Band bottom of a hexagonal array of quantum dots with plane group p31m

A particle in the infinite continuum has H = −∇²/(4π²) + V. The cell is spanned by two unit vectors 120° apart. With centres in fractional coordinates, V = −1.5 in discs of radius 0.12 centred at (1/3, 2/3) and (2/3, 1/3); V = −1.5 in discs of radius 0.06 centred at (0, 0.65), (0.35, 0.35) and (0.65, 0); and V = 0 elsewhere. Bound its least energy E₀.

Bounds are rounded outwards (lower ones down, upper ones up), and each term in a sum's upper bound is rounded up. Percentage widths come from the printed numbers.

The discs fill f = 2×π×0.12²/(√3/2) ≈ 0.104475 and 3×π×0.06²/(√3/2) ≈ 0.03918 of the cell. So ⟨V⟩ ≈ −0.21548, its variance is σ² ≈ 0.2768, and −1.5 ≤ E₀ ≤ −0.2154. Wave vectors are listed in the reciprocal basis, so exp(2πi G·r) is periodic for integers G = (h, j), and |G|² = (4/3)[h² + hj + j²]. The ground state is periodic, and every wave but the constant has kinetic energy t = |G|² ≥ 4/3. Temple's bound is ⟨V⟩ − σ²/(4/3 − 1.5 − ⟨V⟩) ≥ −5.89, no better than min V. Capping all those t at 4/3 lowers H to 4/3 + V minus 4/3 times the projector on the constant. So E is a lower bound if 4/3 + V − E is positive, with harmonic mean at least 4/3. At E = −0.6258 that mean is 1/(0.104475/(4/3 − 0.8742) + 0.03918/(4/3 − 0.8742) + 0.856345/(4/3 + 0.6258)) ≈ 1.33336.

The Fourier coefficients are V(G) = Σ V f F S, where F = 2J₁(x)/x at x = 2π|G| × radius, and S is the mean of exp(−2πi G·r) over the centres. Let w sum |V(G)|² over a set of equivalent G, so that by Parseval the w total σ². Off the constant, H ≥ t − 1.5, so by the Schur complement any E below −1/6 with Σ w/(t − 1.5 − E) ≤ ⟨V⟩ − E is a lower bound. Try E = −0.3964, with F and w calculated from unrounded values:

G | count | t | x | F | S | w | w/(t − 1.1036) ≤
(1, 0) | 6 | 4/3 | 0.87, 0.44 | 0.908, 0.976 | −0.5, −0.059 | 0.03332 | 0.14504
(1, 1) | 6 | 4 | 1.51, 0.75 | 0.741, 0.931 | 1, −0.495 + 0.856i | 0.06083 | 0.02101
(2, 0) | 6 | 16/3 | 1.74, 0.87 | 0.666, 0.908 | −0.5, 0.127 | 0.01236 | 0.00293
(2, 1) | 12 | 28/3 | 2.30, 1.15 | 0.468, 0.843 | −0.5, 0.018 − 0.150i | 0.01604 | 0.00195
(3, 0) | 6 | 12 | 2.61, 1.31 | 0.358, 0.801 | 1, 0.967 | 0.06201 | 0.00570
(2, 2) | 6 | 16 | 3.02, 1.51 | 0.221, 0.741 | 1, −0.476 − 0.830i | 0.00900 | 0.00061
(3, 1) | 12 | 52/3 | 3.14, 1.57 | 0.182, 0.722 | −0.5, −0.149 + 0.177i | 0.00575 | 0.00036
(4, 0) | 6 | 64/3 | 3.48, 1.74 | 0.083, 0.666 | −0.5, −0.206 | 0.00127 | 0.00007

The remaining 0.0762, or 28% of σ², has t ≥ 76/3 and adds at most 0.00315. The total, 0.18082, is under ⟨V⟩ − E ≥ 0.18092, so E₀ ≥ −0.3964, which beats −0.6258.

Now keep all waves below t = Λ, and write [g] for a function's matrix in them. Schur's bound subtracts ([V²] − [V]²)/(Λ − 1.5 − E) from [V]. Capping the kinetic energy at Λ replaces [V] by [1/(Λ + V − E)]⁻¹ − Λ + E, since a positive g is at least [1/g]⁻¹. Either way, E is a lower bound if t plus that matrix has no eigenvalue below E.

waves | Λ | Ritz (upper) | Schur | capped | width/(⟨V⟩ − E₀) | time
1 | 4/3 | −0.21 | −0.72 | −0.63 | 671% | 4 ms
7 | 4 | −0.239 | −0.347 | −0.335 | 153% | 4 ms
19 | 28/3 | −0.264 | −0.294 | −0.292 | 45% | 6 ms
73 | 28 | −0.2768 | −0.2804 | −0.2803 | 5.6% | 19 ms
199 | 76 | −0.27795 | −0.27862 | −0.27861 | 1.1% | 0.1 s
595 | 676/3 | −0.27808 | −0.27824 | −0.27824 | 0.26% | 1.8 s

So −0.27824 ≤ E₀ ≤ −0.27808. The table's percentages take ⟨V⟩ − E₀ as 0.0626. From 73 waves on, the width falls about as Λ^−1.5. The Ritz state has kinetic energy 0.075, and 19% and 4.2% of its weight in the two sets of discs, which fill 10% and 3.9%.

Second-order perturbation theory has Σw/t ≈ 0.02499 + 0.01521 + 0.00232 + 0.00172 + 0.00517 + 0.00056 + 0.00033 + 0.00006, plus at most 0.00301. Its energy, in [−0.2689, −0.2658], is provably too high.

At other strengths:

V scaled by | ⟨V⟩ | capped, one wave | E₀ from 199 waves
−1 | 0.2155 | 0.1053 | [0.17246, 0.17283]
0.25 | −0.0539 | −0.0699 | [−0.05728, −0.05724]
1 | −0.2155 | −0.6258 | [−0.27861, −0.27795]
4 | −0.8619 | −4.9012 | [−2.308, −2.292]